Cluster expansion of a lattice gas on the fcc lattice: how to share the energy among clusters

The infinite fcc lattice consists of the integer points (x, y, z) with x + y + z even, with metric R² = x² + y² + z². Each site has an occupation n = 0 or 1, and H = Σ V nᵢnⱼ + Σ W nᵢnⱼnₖ + Σ Y nᵢnⱼnₖnₗ − Σ μ nᵢ, counting each pair once, with couplings labelled by symmetry class. W₁ acts on every image of the equilateral triangle (0,0,0), (1,1,0), (1,0,1) (8 per site). W₂ acts on every image of the right triangle (0,0,0), (2,0,0), (1,1,0) (12 per site). W₃ acts on every image of the triangle (0,0,0), (1,1,0), (−1,0,1) (24 per site). Y acts on every image of the regular tetrahedron (0,0,0), (1,1,0), (1,0,1), (0,1,1) (2 per site).

class | R² | example | pairs per site
1 | 2 | (0,0,0) to (1,1,0) | 6
3 | 6 | (0,0,0) to (2,1,1) | 12

Bound the ground-state energy per site, E₀, for (V₁, V₃, W₁, W₂, W₃, Y, μ) = (8, −1, 4, 2, −2, −1, 31), (10, 1, −1, 1, −1, 3, 74) and (3, 1, 1, 1, 1, 1, 52).

With spatial averages θ = ⟨n⟩, P = ⟨nᵢnⱼ⟩, T = ⟨nᵢnⱼnₖ⟩ and U = ⟨nᵢnⱼnₖnₗ⟩, the energy per site is E = 6V₁P₁ + 12V₃P₃ + 8W₁T₁ + 12W₂T₂ + 24W₃T₃ + 2YU − μθ. If a cluster's energy ε averages to E over its symmetry images, then E₀ ≥ min ε. Equal shares divide each coefficient by the number of such terms in the cluster. Optimized shares, from a linear program, move weight between terms that are congruent under the lattice's symmetries. Consistent marginals also allow differences of congruent products that are not in H, which average to zero too. Every bound is checked exactly on all states. The clusters need not be nested, and a site's letter also stands for its value.

sites | cluster | terms in θ, P₁, P₃, T₁, T₂, T₃, U | states up to symmetry
6 | a (0,0,0), b (2,0,0), c (1,1,0), d (1,0,1), e (0,1,1), f (2,1,1) | 6, 11, 2, 8, 4, 4, 2 | 21
7 | a (1,0,−1), b (1,−1,0), c (0,0,0), d (2,0,0), e (1,1,0), f (1,0,1), g (0,1,1) | 7, 15, 3, 11, 12, 6, 1 | 40
10 | a (0,0,0), b (1,1,0), c (2,2,0), d (1,0,1), e (0,1,1), f (2,1,1), g (1,2,1), k (2,0,2), l (1,1,2), m (0,2,2) | 10, 24, 12, 20, 12, 24, 4 | 90
13 | a (1,0,−1), b (0,1,−1), c (2,1,−1), d (1,2,−1), e (0,0,0), f (2,0,0), g (1,1,0), k (0,2,0), l (2,2,0), m (1,0,1), o (0,1,1), p (2,1,1), r (1,2,1) | 13, 36, 24, 32, 36, 48, 8 | 288
14 | a (0,0,0), b (2,0,0), c (1,1,0), d (0,2,0), e (2,2,0), f (1,0,1), g (0,1,1), k (2,1,1), l (1,2,1), m (0,0,2), o (2,0,2), p (1,1,2), r (0,2,2), s (2,2,2) | 14, 36, 24, 32, 36, 48, 8 | 554

The 7-site cluster can be checked by hand. The table below lists its states up to symmetry, with their sums of the terms in θ, P₁, P₃, T₁, T₂, T₃, U, and their energies.
For (8, −1, 4, 2, −2, −1, 31), equal shares for (θ, P₁, P₃, T₁, T₂, T₃, U) are (−31/7, 16/5, −4, 32/11, 2, −8, −2), which gives ε₁ ≥ −10012/385. Better shares, whose longer fractions are not listed, reach −27/2.
For (10, 1, −1, 1, −1, 3, 74), equal shares are (−74/7, 4, 4, −8/11, 1, −4, 6), which gives ε₂ ≥ −2236/77. Better shares, whose longer fractions are not listed, reach −76/3.
For (3, 1, 1, 1, 1, 1, 52), equal shares are (−52/7, 6/5, 4, 8/11, 1, 4, 2), which gives ε₃ ≥ −732/35. Better shares, whose longer fractions are not listed, reach −19.

abcdefg | sums of its terms | 385ε₁ | 77ε₂ | 385ε₃
0000000 | 0, 0, 0, 0, 0, 0, 0 | 0 | 0 | 0
0000001 | 1, 0, 0, 0, 0, 0, 0 | −1705 | −814 | −2860
0000010 | 1, 0, 0, 0, 0, 0, 0 | −1705 | −814 | −2860
0000011 | 2, 1, 0, 0, 0, 0, 0 | −2178 | −1320 | −5258
0000110 | 2, 1, 0, 0, 0, 0, 0 | −2178 | −1320 | −5258
0000111 | 3, 3, 0, 1, 0, 0, 0 | −299 | −1574 | −6914
0001000 | 1, 0, 0, 0, 0, 0, 0 | −1705 | −814 | −2860
0001001 | 2, 0, 1, 0, 0, 0, 0 | −4950 | −1320 | −4180
0001010 | 2, 1, 0, 0, 0, 0, 0 | −2178 | −1320 | −5258
0001011 | 3, 2, 1, 0, 0, 1, 0 | −7271 | −1826 | −4576
0001110 | 3, 3, 0, 1, 0, 0, 0 | −299 | −1574 | −6914
0001111 | 4, 5, 1, 2, 0, 2, 0 | −6120 | −2136 | −3950
0010110 | 3, 3, 0, 1, 0, 0, 0 | −299 | −1574 | −6914
0010111 | 4, 6, 0, 4, 0, 0, 1 | 4282 | −1170 | −6778
0011000 | 2, 0, 0, 0, 0, 0, 0 | −3410 | −1628 | −5720
0011001 | 3, 1, 1, 0, 0, 0, 0 | −5423 | −1826 | −6578
0011010 | 3, 2, 0, 0, 1, 0, 0 | −1881 | −1749 | −7271
0011011 | 4, 4, 1, 1, 1, 1, 0 | −4622 | −2003 | −5847
0011110 | 4, 5, 0, 2, 2, 0, 0 | 3120 | −1674 | −7800
0011111 | 5, 8, 1, 5, 2, 2, 1 | 1 | −1578 | −3044
0101000 | 2, 1, 0, 0, 0, 0, 0 | −2178 | −1320 | −5258
0101001 | 3, 1, 2, 0, 0, 0, 0 | −6963 | −1518 | −5038
0101010 | 3, 3, 0, 1, 0, 0, 0 | −299 | −1574 | −6914
0101011 | 4, 4, 2, 1, 0, 2, 0 | −10012 | −2080 | −3152
0101100 | 3, 2, 0, 0, 1, 0, 0 | −1881 | −1749 | −7271
0101101 | 4, 3, 2, 0, 1, 1, 0 | −8514 | −1947 | −5049
0101110 | 4, 5, 0, 2, 2, 0, 0 | 3120 | −1674 | −7800
0101111 | 5, 7, 2, 3, 2, 3, 0 | −7321 | −2236 | −1756
0111100 | 4, 4, 0, 0, 4, 0, 0 | 1188 | −1716 | −8052
0111101 | 5, 6, 2, 1, 4, 2, 0 | −6173 | −1970 | −3548
0111110 | 5, 8, 0, 4, 6, 0, 0 | 10431 | −1368 | −7174
0111111 | 6, 11, 2, 7, 6, 4, 1 | −388 | −1580 | 2202
1101000 | 3, 3, 0, 1, 0, 0, 0 | −299 | −1574 | −6914
1101001 | 4, 3, 3, 1, 0, 0, 0 | −6624 | −1464 | −5154
1101010 | 4, 5, 0, 2, 2, 0, 0 | 3120 | −1674 | −7800
1101011 | 5, 6, 3, 2, 2, 2, 0 | −8133 | −1872 | −2498
1101110 | 5, 8, 0, 4, 6, 0, 0 | 10431 | −1368 | −7174
1101111 | 6, 10, 3, 5, 6, 4, 0 | −4630 | −1930 | 1950
1111110 | 6, 12, 0, 8, 12, 0, 0 | 22754 | −712 | −4756
1111111 | 7, 15, 3, 11, 12, 6, 1 | 4235 | −1232 | 9240

For (8, −1, 4, 2, −2, −1, 31), take particles only where 2x + z ≡ 0, 1 mod 4 (4-site cell, chalcopyrite-like order). Its moments (θ, P₁, P₃, T₁, T₂, T₃, U) are (1/2, 1/6, 1/3, 0, 1/12, 1/12, 0), so E₀ ≤ −27/2. The table gives a lowest state of each cluster under equal shares, and its lower bounds. Gaps, in brackets, are relative to the ordering energy (a uniformly random configuration’s energy minus this one’s), −45/8 + 27/2 = 63/8. Consistent marginals gain nothing over optimized shares on these clusters.

sites | lowest state | equal | optimized
6 | 010110 | −545/22 (143%) | −43/2 (102%)
7 | 0101011 | −10012/385 (159%) | −27/2
10 | 0111100101 | −23 (121%) | −27/2
13 | 0011110100011 | −638/39 (36%) | −68/5 (1.3%)
14 | 00111100011011 | −124/7 (54%) | −27/2

So E₀ = −27/2. On 6 sites equal shares pick 010110, which, averaged over the cluster's symmetries, gives ⟨ae⟩ = 0 but ⟨ac⟩ = 1/4, although these are congruent.

For (10, 1, −1, 1, −1, 3, 74), take vacancies only where x − z ≡ 0 mod 3 (3-site cell, space group Immm). Its moments are (2/3, 7/18, 1/2, 1/6, 2/9, 5/18, 0), so E₀ ≤ −76/3. Gaps, in brackets, are relative to the ordering energy, −169/8 + 76/3 = 101/24. Consistent marginals gain nothing over optimized shares on these clusters.

sites | lowest state | equal | optimized
6 | 011110 | −992/33 (112%) | −55/2 (51%)
7 | 0101111 | −2236/77 (88%) | −76/3
10 | 1010011111 | −309/10 (132%) | −76/3
13 | 0110110111001 | −1048/39 (37%) | −127/5 (1.6%)
14 | 11011000011011 | −296/7 (403%) | −76/3

So E₀ = −76/3. On 6 sites equal shares pick 011110, which gives ⟨ace⟩ = 0 but ⟨acd⟩ = 1/2.

For (3, 1, 1, 1, 1, 1, 52), take particles only where y ≡ 0 mod 2 (2-site cell, L1₀ order). Its moments are (1/2, 1/6, 1/6, 0, 1/6, 0, 0), so E₀ ≤ −19. Gaps, in brackets, are relative to the ordering energy, −103/8 + 19 = 49/8. Consistent marginals gain nothing over optimized shares on these clusters.

sites | lowest state | equal | optimized
6 | 001101 | −221/11 (18%) | −138/7 (12%)
7 | 0111100 | −732/35 (31%) | −19
10 | 1010110101 | −121/5 (85%) | −19
13 | 0110110110110 | −64/3 (38%) | −19
14 | 11011000011011 | −208/7 (175%) | −19

So E₀ = −19. On 6 sites equal shares pick 001101, which gives ⟨c⟩ = 1 but ⟨a⟩ = 1/4.

The linear programs for the two largest clusters took 0.1 s on 13 sites and 0.2 s on 14 sites.